Exact dimer ground states of a spin-(½, ½, 3/2, 3/2, ½) chain with two dimers and a lone spin per cell

Each cell n ∈ ℤ has spins aₙ, bₙ, cₙ, dₙ and fₙ of lengths ½, ½, 3/2, 3/2 and ½ (ħ = 1), in that order. With Tₙ = aₙ + bₙ and Uₙ = cₙ + dₙ,

H = D + λV, D = Σₙ [0.5 Tₙ² + 0.5 Uₙ²], V = Σₙ [fₙ·Tₙ₊₁ + dₙ·Tₙ + aₙ₊₁·Uₙ].

Singlets on these dimers have energy 0. Bracket the range −λ₋ ≤ λ ≤ λ₊ in which no state is lower.

Bounds are rounded outwards (lower ones down, upper ones up), but values after ≈ are rounded to the nearest. Percentages come from the printed bounds.

If C is a spin, or a sum of spins, outside a dimer of total spin T, and has length at most ℓ, then −r T²/2 ≤ C·T ≤ ℓ T²/2, with r = 1 for ℓ = ½ and ℓ + 1 otherwise, the triplet being the worst case. H ≥ 0 as long as each dimer's term in D pays for its terms in λV.

For λ > 0, the terms of V, grouped by dimer, obey (fₙ₋₁ + dₙ)·Tₙ ≥ −3 Tₙ²/2 and aₙ₊₁·Uₙ ≥ −Uₙ²/2, so λ₊ ≥ 1/3.

Any state with ⟨λV⟩ < 0 wins once |λ| > ⟨D⟩/|⟨V⟩|. Trial states that gained little or nothing are left out. As a product state that repeats every two cells, couple a₁ + c₁ (spin 2) with d₁ to total spin ½, pointing up, so that ⟨a₁·d₁⟩ = −9/8, ⟨c₁·d₁⟩ = −27/8, ⟨aᶻ₁⟩ = 1/4, ⟨cᶻ₁⟩ = 3/4 and ⟨dᶻ₁⟩ = −1/2; likewise a₂ + c₂ with d₂, pointing down; couple f₁ with b₂ to a singlet, so that ⟨f₁·b₂⟩ = −3/4; likewise f₂ with b₃. Per cell this has ⟨D⟩ = 9/8 and ⟨V⟩ = −31/16, so λ₊ ≤ 18/31 ≈ 0.5806. The best state of a finite run, with singlets and unpolarized lone spins elsewhere, gives λ₊ ≤ 0.5102 on f₁…d₂ (total spin ½) and 0.4986 on f₁…b₃ (0). Matrix-product states of bond dimension χ give λ₊ ≤ 1.1838/2.4565 ≤ 0.482 (χ = 8), 1.0804/2.2616 ≤ 0.4778 (χ = 16) and 1.0721/2.2463 ≤ 0.4773 (χ = 32). Sharing each term among its copies in a cluster, equally or optimally, gives these lower bounds on λ₊:

best cluster tried of each length | equal shares | optimized | short of 0.4773 by | time
c₁…d₂ | 0.441 | 0.460 | 3.6% | 0.2 s
b₁…d₂ | 0.441 | 0.460 | 3.6% | 0.8 s
a₁…d₂ | 0.366 | 0.4677 | 2.0% | 4 s

So 0.4677 ≤ λ₊ ≤ 0.4773. The lower bound comes from the row a₁…d₂, and the upper from the state with χ = 32, by separate certificates that are not printed.

For λ < 0, the terms of −V, grouped by dimer, obey −(fₙ₋₁ + dₙ)·Tₙ ≥ −2 Tₙ²/2 and −aₙ₊₁·Uₙ ≥ −(1/2) Uₙ²/2, so λ₋ ≥ 1/2. H is also the sum of the translates of

0.5 T₂² + 0.5 U₂² + λ[f₁·T₂ + d₂·T₂ + a₃·U₂],

which on f₁…a₃ first turns negative at |λ| = 0.7325 for total spin ½, 0.6765 for 3/2, 0.6765 for 5/2 and 0.9755 for 7/2 (and no sooner for any other), so λ₋ ≥ 0.676.

As a product state that repeats every cell, couple b₁ + d₁ (spin 2) with c₁ to total spin ½, pointing up, so that ⟨b₁·c₁⟩ = −9/8, ⟨c₁·d₁⟩ = −27/8, ⟨bᶻ₁⟩ = 1/4, ⟨dᶻ₁⟩ = 3/4 and ⟨cᶻ₁⟩ = −1/2; point a₁, f₁ up. Per cell this has ⟨D⟩ = 5/4 and ⟨V⟩ = 13/8, so λ₋ ≤ 10/13 ≈ 0.7692. Finite runs give λ₋ ≤ 0.7155 on f₁…d₂ (total spin 3/2) and 0.7009 on f₁…b₃ (2). Matrix-product states give λ₋ ≤ 1.3521/1.9708 ≤ 0.6861 (χ = 4) and 1.3079/1.9200 ≤ 0.6812 (χ = 8). Clusters give these lower bounds on λ₋:

best cluster tried of each length | equal shares | optimized | short of 0.6812 by | time
f₁…a₃ | 0.6765 | 0.6765 | 0.69% | 0.05 s
d₁…a₃ | 0.6765 | 0.6765 | 0.69% | 0.2 s
c₁…a₃ | 0.608 | 0.6765 | 0.69% | 5 s

So 0.6765 ≤ λ₋ ≤ 0.6812. The lower bound comes from the row f₁…a₃, and the upper from the state with χ = 8, by separate certificates that are not printed.